A particle in a polyiamond of 33 triangles

·· ·· ·· ·· ·· ·· ·· ▲A ·· ··
·· ·· ▲B ▼C ▲D ·· ▲E ▼F ▲G ··
▼H ▲I ▼J ▲K ▼L ▲M ▼N ▲O ▼P ▲Q
▲R ▼S ▲T ▼U ▲V ▼W ▲X ▼Y ·· ··
·· ▲Z ▼a ▲b ▼c ▲d ·· ·· ·· ··
·· ▼e ▲f ▼g ·· ·· ·· ·· ·· ··

These equilateral triangles of side 1 are joined along their common edges. Bound the lowest eigenvalue λ₁ of the continuum −∇² with hard walls. Where is the particle?

Bounds are rounded outwards (lower ones down, upper ones up), and the tabulated levels μ are rounded down. Gaps come from the printed bounds.

The area is 33√3/4, so Faber–Krahn gives λ₁ ≥ 1.271. Along the three lattice directions, chord lengths ℓ are at most (6, 4, 4) in V; (5, 4, 4) in K; (6, 5, 3) in M. Each chord costs at least π²/ℓ², |∇ψ|² is 2/3 of the three squared derivatives' sum, and no triangle, listed or not, has a smaller Σ1/ℓ² than the first, so λ₁ ≥ (2π²/3)(1/36 + 1/16 + 1/16) ≥ 1.005.

Crouzeix–Raviart functions are linear on each triangle and match only at edge midpoints. Their lowest level μ obeys μu = 16u − 4s, where s sums u over the other edges of an edge's two triangles. By Collatz–Wielandt, the largest s/u for any positive u on the 39 inner edges bounds μ from below:

edge | u | s | s/u ≤
AF | 7 | 14 + 10 = 24 | 3.429
BC | 18 | 43 + 19 = 62 | 3.445
BJ | 43 | 18 + 58 + 79 = 155 | 3.605
CD | 19 | 18 + 50 = 68 | 3.579
DL | 50 | 19 + 84 + 75 = 178 | 3.560
EF | 14 | 7 + 32 + 10 = 49 | 3.500
EN | 32 | 14 + 61 + 39 = 114 | 3.563
FG | 10 | 7 + 14 + 13 = 34 | 3.400
GP | 13 | 10 + 24 + 11 = 45 | 3.462
HI | 31 | 58 + 54 = 112 | 3.613
IJ | 58 | 43 + 31 + 54 + 79 = 207 | 3.569
IS | 54 | 31 + 58 + 35 + 71 = 195 | 3.612
JK | 79 | 43 + 58 + 84 + 98 = 283 | 3.583
KL | 84 | 50 + 79 + 98 + 75 = 302 | 3.596
KU | 98 | 79 + 84 + 94 + 97 = 354 | 3.613
LM | 75 | 50 + 84 + 61 + 74 = 269 | 3.587
MN | 61 | 32 + 75 + 74 + 39 = 220 | 3.607
MW | 74 | 75 + 61 + 82 + 49 = 267 | 3.609
NO | 39 | 32 + 61 + 24 + 23 = 140 | 3.590
OP | 24 | 13 + 39 + 23 + 11 = 86 | 3.584
OY | 23 | 39 + 24 + 20 = 83 | 3.609
PQ | 11 | 13 + 24 = 37 | 3.364
RS | 35 | 54 + 71 = 125 | 3.572
ST | 71 | 54 + 35 + 94 + 73 = 256 | 3.606
TU | 94 | 98 + 71 + 73 + 97 = 339 | 3.607
Ta | 73 | 71 + 94 + 40 + 57 = 262 | 3.590
UV | 97 | 98 + 94 + 82 + 76 = 350 | 3.609
VW | 82 | 74 + 97 + 76 + 49 = 296 | 3.610
Vc | 76 | 97 + 82 + 57 + 37 = 273 | 3.593
WX | 49 | 74 + 82 + 20 = 176 | 3.592
XY | 20 | 23 + 49 = 72 | 3.600
Za | 40 | 73 + 14 + 57 = 144 | 3.600
Ze | 14 | 40 + 8 = 48 | 3.429
ab | 57 | 73 + 40 + 57 + 35 = 205 | 3.597
bc | 57 | 76 + 57 + 35 + 37 = 205 | 3.597
bg | 35 | 57 + 57 + 12 = 126 | 3.600
cd | 37 | 76 + 57 = 133 | 3.595
ef | 8 | 14 + 12 = 26 | 3.250
fg | 12 | 35 + 8 = 43 | 3.584

So μ ≥ 16 − 4×112/31 = 48/31, from HI. Liu's bound 1/λ₁ ≤ 1/μ + (0.1893h)² allows for what such functions miss on triangles of side h. With h = 1 it gives λ₁ ≥ 1.466. From above, take a continuous piecewise linear ψ with these values on the lattice with h = 1/2, where dots lie on the wall:

                                 ·
                               ·   ·
             ·   ·   ·       ·   1   ·
           ·   5   5   ·   ·   2   2   ·
 ·   ·   ·   8  11   9   ·   4   4   2   ·
   ·   4  10  16  17  13   9   6   3   1   ·
     ·   9  16  20  18  13   8   4   ·   ·   ·
   ·   4  11  18  19  13   7   4   ·
 ·   ·   ·  12  15  12   ·   ·   ·
       ·   6  10   9   4   ·
     ·   2   5   5   ·   ·   ·
       ·   2   2   ·
         ·   ·   ·

With Σψ² = 4492 and Σψψ′ = 11630 over neighbouring pairs, λ₁ ≤ 32(13476 − 11630)/(13476 + 11630) ≤ 2.353. On finer meshes, the same two methods give:

h | edges | μ | lower | upper | gap/upper | time
1/2 | 177 | 1.882 | 1.850 | 2.341 | 21% | 20 ms
1/4 | 750 | 1.995 | 1.986 | 2.171 | 8.5% | 30 ms
1/8 | 3084 | 2.042 | 2.039 | 2.113 | 3.5% | 70 ms
1/16 | 12504 | 2.061 | 2.060 | 2.091 | 1.5% | 0.9 s (also bounding λ₂ to λ₅)

Given λ₂ ≥ 3.86 from the last mesh, Lehmann–Goerisch with 3181 quartic functions narrows this to 2.07542 ≤ λ₁ ≤ 2.07558.

From the largest down, the probabilities in the best trial state, and in brackets those of the Crouzeix–Raviart eigenvector at h = 1 (both uncertified), are U 15.1% (12.9%), K 12.9% (10.4%), V 9.9% (10.2%), T 8.6% (8.9%), L 7.4% (6.7%), M 6.5% (6.6%), W 6.4% (6.7%), J 5.8% (5.1%), a 4.1% (4.6%), c 3.6% (4.8%), S 3.4% (4.2%), b 3.3% (3.5%) and the other 21 together 13.0% (15.4%).